Barta bounds for the even (0,2) level of charges 1 and 1 in a plane at R = 3

An electron in ℝ² has H = −½Δ − 1/r_A − 1/r_B in atomic units, with A and B fixed 3 apart. With ξ = (r_A+r_B)/3 and η = (r_B−r_A)/3, the even (0,2) state is f(ξ)g(η), where f has no node and g has 2 nodes. We enclose its energy E without any integral.

Bounds are rounded outwards (lower ones down, upper ones up). Gaps come from the printed bounds.

For E = −(2/9)p², 2r_Ar_B(H−E) acts on fg as the sum of
X = −(ξ²−1)∂² − ξ∂ + p²(ξ²−1) − 6ξ and Y = −(1−η²)∂² + η∂ + p²(1−η²).
X's lowest eigenvalue α and Y's third β grow with p and cancel at this level, so α + β ≥ 0 at some p proves E ≥ −(2/9)p². Barta's inequality, applied between the nodes, keeps them within the ranges of Xf/f and Yg/g for trial functions with the right numbers of nodes. These ratios have poles unless Xf and Yg vanish at the nodes.

From below, take p = 1.54, t = (ξ−1)/(ξ+1) in [0,1), and f = (ξ+1)^(1.4481) e^(−1.54ξ)h(t). Then Xf/f has the term (3.08×1.9481 − 6)ξ ≥ 0.000148, and the rest is −5.1842 − 1.3729t − [t(1−t)²h″ + (0.5 − 5.2638t − 1.3962t²)h′]/h. Put h = exp(∫v dt) with v = 0.255. That makes the rest
−5.3117 − 0.0957t + 0.4861t² − 0.0650t³,
whose turning and end values are −5.3117 at t = 0, −5.3165 at 0.10 and −4.9863 at 1. Adding the ξ term's 0.000148, α ≥ −5.317.
Put g = (η+0.7714)(η−0.7714)exp(∫v dη) with v = ℓ + (η+0.7714)(η−0.7714)(−0.0204η + 0.0016η³), where ℓ ≈ 0.3945η has the least degree that makes Yg vanish at −0.7714 and 0.7714. Then Yg/g = 2.3716 − 2.3716η² − (1−η²)(0.4066 + 0.1013η² − 0.0094η⁴ + 0.0018η⁶ − (7×10⁻⁵)η⁸ + (3×10⁻⁶)η¹⁰) + η(0.4066η − 0.0214η³ + 0.0016η⁵) − (−3.3610 − 1.6596η² + 0.088η⁴ − 0.0064η⁶), the last bracket coming from differentiating the factor (η+0.7714)(η−0.7714). That is
5.3260 − (7×10⁻⁵)η² + 0.0013η⁴ − 0.0031η⁶ + 0.0018η⁸ − (7×10⁻⁵)η¹⁰ + (3×10⁻⁶)η¹²,
whose turning and end values are 5.3260 at η = 0, 5.3260 at ±0.17, 5.3260 at ±0.59, 5.3259 at ±0.98 and 5.3259 at ±1. So β ≥ 5.325, α + β ≥ 0.008, and E ≥ −(2/9)(1.54)² ≥ −0.5271. Here and below, coefficients are shown rounded, but each step and value uses the exact ones.

From above, take p = 1.52, and f = (ξ+1)^(1.47) e^(−1.52ξ)h(t). Then Xf/f has the term (3.04×1.97 − 6)ξ ≤ −0.0112, and the rest is −5.204 − 1.426t − [t(1−t)²h″ + (0.5 − 5.14t − 1.44t²)h′]/h. Put h = exp(∫v dt) with v = 0.22. That makes the rest
−5.314 − 0.344t + 0.414t² − 0.048t³,
whose turning and end values are −5.314 at t = 0, −5.389 at 0.45 and −5.292 at 1. Adding the ξ term's −0.0112, α ≤ −5.30.
Put g = (η+0.77)(η−0.77)exp(∫v dη) with v = ℓ + (η+0.77)(η−0.77)(−0.02η), where ℓ ≈ 0.385η has the least degree that makes Yg vanish at −0.77 and 0.77. Then Yg/g = 2.310 − 2.310η² − (1−η²)(0.397 + 0.097η² − 0.016η⁴ + 0.0004η⁶) + η(0.397η − 0.02η³) − (−3.373 − 1.620η² + 0.08η⁴)
= 5.287 + 0.005η² + 0.013η⁴ − 0.016η⁶ + 0.0004η⁸,
whose turning and end values are 5.287 at η = 0, 5.292 at ±0.84 and 5.290 at ±1. So β ≤ 5.30, α + β ≤ 0, and E ≤ −(2/9)(1.52)² ≤ −0.513.

At p = 1.54, α's floor −5.317 becomes −6.56 without the coefficient 0.255. At p = 1.54, β's floor 5.325 becomes 4.24 with the node ±0.7714 at ±0.7214, 4.52 with the node ±0.7714 at ±0.8214, 5.295 without the coefficient −0.0204 and 5.325 without the coefficient 0.0016. Without (ξ+1)^(1.4481), Xf/f would fall like −4.46ξ and give no bound.

Tuning p, the nodes and the polynomials in the two exponents, of the listed degrees in t and η, gives these bounds on E. It starts from a fit to the finite-difference results below. The slack is how far the floors lie under α and β at the true p.
degrees | lower | upper | gap/(−E) | slack under α, β | time
0, 2 | −0.683 | −0.497 | 35% | 1, 0.03 | 70 ms
0, 4 | −0.677 | −0.499 | 34% | 1, 0.0003 | 80 ms
1, 6 | −0.5254 | −0.5200 | 1.0% | 0.005, 7×10⁻⁶ | 0.1 s
1, 8 | −0.5254 | −0.5200 | 1.0% | 0.005, <10⁻⁶ | 0.1 s
2, 10 | −0.52463 | −0.52444 | 0.036% | 0.0009, <10⁻⁶ | 0.2 s
3, 14 | −0.5244776 | −0.5244708 | 0.0013% | 8×10⁻⁶, <10⁻⁶ | 0.2 s
4, 18 | −0.52447636 | −0.52447609 | 5.1×10⁻⁵% | 1×10⁻⁶, <10⁻⁶ | 0.3 s

Finite differences, uncertified, give E ≈ −0.524476 and α = −β ≈ −5.319, with g vanishing at η ≈ ±0.771.